Density-matrix bounds for nitrosoethylene (H₂CCHNO) as the C2–N bond stretches, (8e, 8o)

The model geometry is planar Cs, with these bond lengths in Å: C1–C2 1.33; C2–N 1.39; N–O 1.22; C1–H1 1.08; C1–H2 1.08; C2–H3 1.09. Angles: N–C2–C1 118°, O–N–C2 117°, H3–C2–C1 123°, H1–C1–C2 120°, H2–C1–C2 122°. Dihedrals: O–N–C2–C1 180°, N–C2–C1–H1 0°. From there C2–N is set to r = 1.2, 1.39, 1.7, 2, 2.4, 2.8 and 3.5 Å, the pieces moving rigidly. At each point H is the Coulomb Hamiltonian of 8 electrons in the 8 natural orbitals of a ¹A′ CASSCF/cc-pVDZ solution, with 11 inner orbitals (11 a′) kept full. This finite model is defined by its integrals in double precision, and its lower bounds say nothing about the continuum.

Orbitals at 1.39 Å (Cs labels; main atomic weights):
1 (a′): σ(C1–C2); C1 2p 34%, C2 2p 24%, C2 2s 22%
2 (a′): σ(C2–N); N 2p 45%, C2 2p 38%
3 (a″): π(C1–C2, C2–N); C2 2p 44%, C1 2p 29%
4 (a″): π(N–O); O 2p 52%, N 2p 23%
5 (a″): π*(N–O); N 2p 38%, O 2p 37%
6 (a″): π*(C1–C2, C2–N); C2 2p 46%, C1 2p 32%
7 (a′): σ*(C2–N); C2 2s 31%, N 2p 24%, C2 2p 22%
8 (a′): σ*(C1–C2); C2 2p 39%, C1 2p 23%, C1 2s 21%

E(r) is H's lowest singlet eigenvalue, in millihartree (mEh) from −206.688 hartree. The correlation energy will mean its depth below the restricted Hartree–Fock solution of H that is reached from Φ, the closed-shell determinant of these orbitals with most weight in that state. How do the lower bounds hold up along this path, and do MP2 or coupled cluster fall below them?

Energy bounds are rounded outwards (lower ones down, upper ones up), and MP2, CCSD and CCSD(T) energies towards E. The bounds' gaps, and the percentages that follow, come from the printed numbers.

⟨H⟩ is linear in the one- and two-electron density matrices (the moments), so its minimum under conditions that every state obeys is a lower bound, here certified in interval arithmetic. The minimizing moments are called the optimum. With annihilators a, occupations n = a†a and their total N, ⟨B†B⟩ ≥ 0 for any linear combination B of monomials aa (D), a†a† (Q) or a†a (G). For aaa (T1) or a†aa (T2), the three-electron terms cancel in ⟨B†B + BB†⟩ ≥ 0. The moments are spin-invariant, and obey the sum rules ⟨X(N − 8)⟩ = ⟨XS_z⟩ = 0 for X = 1 or a†a.

Full CI gives the trial state Ψ (¹A′), which is numerically exact, so the gaps below are the lower bounds' own slack.
r | natural occupations | weight of Φ | correlation energy | E ≤
1.2 Å | 1.99 1.98 1.95 1.82 0.19 0.05 0.02 0.01 | 0.87 | 126 | −80.421
1.39 Å | 1.98 1.98 1.93 1.86 0.14 0.06 0.02 0.02 | 0.88 | 131 | −131.517
1.7 Å | 1.98 1.94 1.93 1.87 0.13 0.07 0.06 0.02 | 0.87 | 146 | −112.919
2 Å | 1.98 1.92 1.87 1.85 0.15 0.13 0.08 0.02 | 0.83 | 166 | −79.999
2.4 Å | 1.98 1.92 1.87 1.63 0.37 0.13 0.08 0.02 | 0.73 | 204 | −54.174
2.8 Å | 1.98 1.91 1.88 1.39 0.61 0.12 0.09 0.02 | 0.62 | 245 | −44.104
3.5 Å | 1.98 1.91 1.88 1.14 0.86 0.12 0.09 0.02 | 0.51 | 303 | −39.530

Lower bounds, with each gap as a share of the correlation energy:
r | DQ | DQG | DQG+T1 | DQG+T1+T2
1.2 Å | −475 (313%) | −95.51 (12%) | −84.67 (3.4%) | −80.829 (0.32%)
1.39 Å | −731 (458%) | −146.18 (11%) | −135.71 (3.2%) | −131.972 (0.35%)
1.7 Å | −1135 (700%) | −126.14 (9.1%) | −116.88 (2.7%) | −113.468 (0.38%)
2 Å | −1355 (768%) | −92.37 (7.5%) | −83.88 (2.3%) | −80.624 (0.38%)
2.4 Å | −1500 (709%) | −65.29 (5.4%) | −57.65 (1.7%) | −54.684 (0.25%)
2.8 Å | −1596 (633%) | −54.11 (4.1%) | −46.85 (1.1%) | −44.462 (0.15%)
3.5 Å | −1728 (557%) | −48.41 (2.9%) | −41.421 (0.62%) | −39.781 (0.083%)
mean seconds | 0.1 | 0.2 | 0.5 | 4.3

Next is the DQG optimum, uncertified. An eigenvalue is the least value of a condition's mean square over B with coefficients of norm 1 (– if above −10⁻⁵).
r | DQG gap | largest difference from Ψ's occupations | T1 eigenvalue | T2 eigenvalue | gap closed by T1
1.2 Å | 15.089 | 0.015 | −0.0068 | −0.010 | 72%
1.39 Å | 14.663 | 0.017 | −0.0090 | −0.013 | 71%
1.7 Å | 13.221 | 0.013 | −0.013 | −0.017 | 70%
2 Å | 12.371 | 0.019 | −0.016 | −0.025 | 69%
2.4 Å | 11.116 | 0.025 | −0.018 | −0.028 | 69%
2.8 Å | 10.006 | 0.025 | −0.022 | −0.032 | 73%
3.5 Å | 8.88 | 0.023 | −0.022 | −0.032 | 79%

At 1.2 Å, where the DQG gap is largest in mEh, Ψ has the leading weights |22220000⟩ 0.872, |22202000⟩ 0.073, |22111100⟩ 0.024 (digits are occupations of that point's natural orbitals, in order). The DQG optimum violates T1, for example on orbitals 3 [π(C–C, C–N, N–O)], 4 [π(C1–C2, N–O)] and 6 [π*(C1–C2, C2–N)]. Take B₁ = a₆↑a₄↓a₄↑ and B₂ = a₆↑a₃↓a₃↑ (braces are anticommutators).
rounded mean of | Ψ | DQG
{B₁†, B₁} = n₄↑n₄↓n₆↑ + (1−n₄↑)(1−n₄↓)(1−n₆↑) = 1 − n₄↑ − n₄↓ − n₆↑ + n₄↑n₄↓ + n₄↑n₆↑ + n₄↓n₆↑ | 0.0813 | 0.0849
{B₂†, B₂} = n₃↑n₃↓n₆↑ + (1−n₃↑)(1−n₃↓)(1−n₆↑) | 0.0059 | 0.0025
{B₁†, B₂} = [n₆↑ + (1−n₆↑)]a†₄↑a†₄↓a₃↓a₃↑ = a†₄↑a†₄↓a₃↓a₃↑ | 0.0176 | 0.0218
In the last column the cross term's size exceeds the Cauchy–Schwarz limit √(0.0849×0.0025) = 0.0146. For B = B₁ − 3B₂, ⟨B†B + BB†⟩ = 0.0849 + 9×0.0025 − 6×0.0218 = −0.0234, against 0.0288 in Ψ. Alone, this 2×2 block gives E ≥ −95.38, closing 0.9% of the gap.

That optimum also violates T2, for example on orbitals 3 [π(C–C, C–N, N–O)], 4 [π(C1–C2, N–O)] and 6 [π*(C1–C2, C2–N)]. Take B₁ = a†₃↓a₆↑a₄↑ and B₂ = a†₄↓a₆↑a₃↑.
rounded mean of | Ψ | DQG
{B₁†, B₁} = (1−n₃↓)n₄↑n₆↑ + n₃↓(1−n₄↑)(1−n₆↑) = n₃↓ − n₃↓n₄↑ − n₃↓n₆↑ + n₄↑n₆↑ | 0.0796 | 0.0838
{B₂†, B₂} = n₃↑(1−n₄↓)n₆↑ + (1−n₃↑)n₄↓(1−n₆↑) | 0.0063 | 0.0027
{B₁†, B₂} = −[n₆↑ + (1−n₆↑)]a†₄↑a†₄↓a₃↓a₃↑ = −a†₄↑a†₄↓a₃↓a₃↑ | −0.0176 | −0.0218
In the last column the cross term's size exceeds the Cauchy–Schwarz limit √(0.0838×0.0027) = 0.0150. For B = B₁ + 3B₂, ⟨B†B + BB†⟩ = 0.0838 + 9×0.0027 − 6×0.0218 = −0.0227, against 0.0307 in Ψ. Alone, this 2×2 block gives E ≥ −95.44, closing 0.5% of the gap.

At 1.39 Å, Ψ has the leading weights |22220000⟩ 0.882, |22202000⟩ 0.050, |22111100⟩ 0.020. The DQG optimum violates T2, for example on orbitals 3 [π(C1–C2, C2–N)], 4 [π(N–O)] and 5 [π*(N–O)]. Take B₁ = a†₄↓a₅↑a₃↑, B₂ = a†₄↓a₅↑a₄↑ and B₃ = a†₃↓a₅↑a₄↑.
rounded mean of | Ψ | DQG
{B₁†, B₁} = n₃↑(1−n₄↓)n₅↑ + (1−n₃↑)n₄↓(1−n₅↑) = n₄↓ − n₃↑n₄↓ + n₃↑n₅↑ − n₄↓n₅↑ | 0.0649 | 0.0675
{B₂†, B₂} = n₄↑(1−n₄↓)n₅↑ + (1−n₄↑)n₄↓(1−n₅↑) | 0.0162 | 0.0160
{B₃†, B₃} = (1−n₃↓)n₄↑n₅↑ + n₃↓(1−n₄↑)(1−n₅↑) | 0.0088 | 0.0055
{B₁†, B₂} = [(1−n₄↓)n₅↑ − n₄↓(1−n₅↑)]a†₃↑a₄↑ = −(n₄↓ − n₅↑)a†₃↑a₄↑ | 0.0143 | 0.0095
{B₁†, B₃} = −[n₅↑ + (1−n₅↑)]a†₃↑a†₃↓a₄↓a₄↑ = −a†₃↑a†₃↓a₄↓a₄↑ | −0.0157 | −0.0201
{B₂†, B₃} = −[n₄↑n₅↑ − (1−n₄↑)(1−n₅↑)]a†₃↓a₄↓ = (1 − n₄↑ − n₅↑)a†₃↓a₄↓ | 0.0021 | 0.0036
For B = B₁ − B₂ + 3B₃, the last column gives ⟨B†B + BB†⟩ = 0.0675 + 0.0160 + 9×0.0055 − 2×0.0095 − 6×0.0201 − 6×0.0036 = −0.0282, against 0.0249 in Ψ. Alone, this 3×3 block gives E ≥ −146.10, closing 0.5% of the gap.

That optimum also violates T1, for example on orbitals 2 [σ(C2–N)], 5 [π*(N–O)], 7 [σ*(C2–N)] and 8 [σ*(C1–C2)]. Take B₁ = a₈↑a₅↓a₂↑ and B₂ = a₇↑a₅↓a₂↑.
rounded mean of | Ψ | DQG
{B₁†, B₁} = n₂↑n₅↓n₈↑ + (1−n₂↑)(1−n₅↓)(1−n₈↑) = 1 − n₂↑ − n₅↓ − n₈↑ + n₂↑n₅↓ + n₂↑n₈↑ + n₅↓n₈↑ | 0.0081 | 0.0060
{B₂†, B₂} = n₂↑n₅↓n₇↑ + (1−n₂↑)(1−n₅↓)(1−n₇↑) | 0.0033 | 0.0005
{B₁†, B₂} = [n₂↑n₅↓ − (1−n₂↑)(1−n₅↓)]a†₈↑a₇↑ = −(1 − n₂↑ − n₅↓)a†₈↑a₇↑ | 0.0031 | 0.0043
In the last column the cross term's size exceeds the Cauchy–Schwarz limit √(0.0060×0.0005) = 0.0017. For B = B₁ − 2B₂, ⟨B†B + BB†⟩ = 0.0060 + 4×0.0005 − 4×0.0043 = −0.0092, against 0.0089 in Ψ. Alone, this 2×2 block gives E ≥ −146.14, closing 0.3% of the gap.

At 3.5 Å, Ψ has the leading weights |22220000⟩ 0.506, |22202000⟩ 0.376, |22020200⟩ 0.032. The DQG optimum violates T1, for example on orbitals 3 [π(N–O)], 4 [σ(C2–N)], 5 [σ*(C2–N)] and 6 [π*(N–O)]. Take B₁ = a₆↓a₅↑a₃↑ and B₂ = a₆↑a₄↓a₃↑.
rounded mean of | Ψ | DQG
{B₁†, B₁} = n₃↑n₅↑n₆↓ + (1−n₃↑)(1−n₅↑)(1−n₆↓) = 1 − n₃↑ − n₅↑ − n₆↓ + n₃↑n₅↑ + n₃↑n₆↓ + n₅↑n₆↓ | 0.001 | 0.004
{B₂†, B₂} = n₃↑n₄↓n₆↑ + (1−n₃↑)(1−n₄↓)(1−n₆↑) | 0.002 | 0.000
{B₁†, B₂} = [n₃↑ + (1−n₃↑)]a†₅↑a†₆↓a₆↑a₄↓ = a†₅↑a†₆↓a₆↑a₄↓ | 0.000 | −0.012
In the last column B₂ has a mean square of about zero, which by Cauchy–Schwarz leaves no room for such a cross term. For B = B₁ + B₂, ⟨B†B + BB†⟩ = 0.004 + 0.000 − 2×0.012 = −0.020, against 0.003 in Ψ. Alone, this 2×2 block, the better of two tried, gives E ≥ −48.28, closing 1.5% of the gap.

MP2, CCSD (iterated from the CISD amplitudes) and CCSD(T) are floating-point values for the same H, on the restricted Hartree–Fock solution that Φ relaxes to. A value below a lower bound is marked with the first rung that shows it. A ? means that the printed bounds do not decide. Unmarked values lie above E.
r | HOMO–LUMO gap (hartree) | MP2 | CCSD | CCSD(T)
1.2 Å | 0.47 | −39.1 | −79.16 | −80.371
1.39 Å | 0.51 | −89.5 | −130.31 | −131.22
1.7 Å | 0.55 | −65.3 | −111.90 | −112.52
2 Å | 0.55 | −22.0 | −79.10 | −79.72
2.4 Å | 0.40 | 24.0 | −53.61 | −54.48 ?
2.8 Å | 0.30 | 50.6 | −43.952 | −45.29 < DQG+T1+T2
3.5 Å | 0.20 | 54.1 | −39.87 < DQG+T1+T2 | −42.1 < DQG+T1
CCSD(T) is below this H's exact energy at 2.8 Å and 3.5 Å, at 3.5 Å by at least −39.781 − (−42.1) = 2.319 mEh (0.77% of the correlation energy). CCSD is below this H's exact energy at 3.5 Å, by at least −39.781 − (−39.87) = 0.089 mEh (0.029% of the correlation energy).

One point's lower bound and another's upper bound enclose E(3.5 Å) − E(1.39 Å), which the trial energies put at 91.987.
conditions | at least | at most | width over that
DQG | −48.41 − (−131.517) = 83.107 | −39.530 − (−146.18) = 106.65 | 26%
DQG+T1 | −41.421 − (−131.517) = 90.096 | −39.530 − (−135.71) = 96.18 | 6.6%
DQG+T1+T2 | −39.781 − (−131.517) = 91.736 | −39.530 − (−131.972) = 92.442 | 0.77%
DQG proves that 1.39 Å is the lowest of these points in this orbital space, whereas DQ cannot rule out 1.2 Å, 1.7 Å, 2 Å, 2.4 Å, 2.8 Å or 3.5 Å.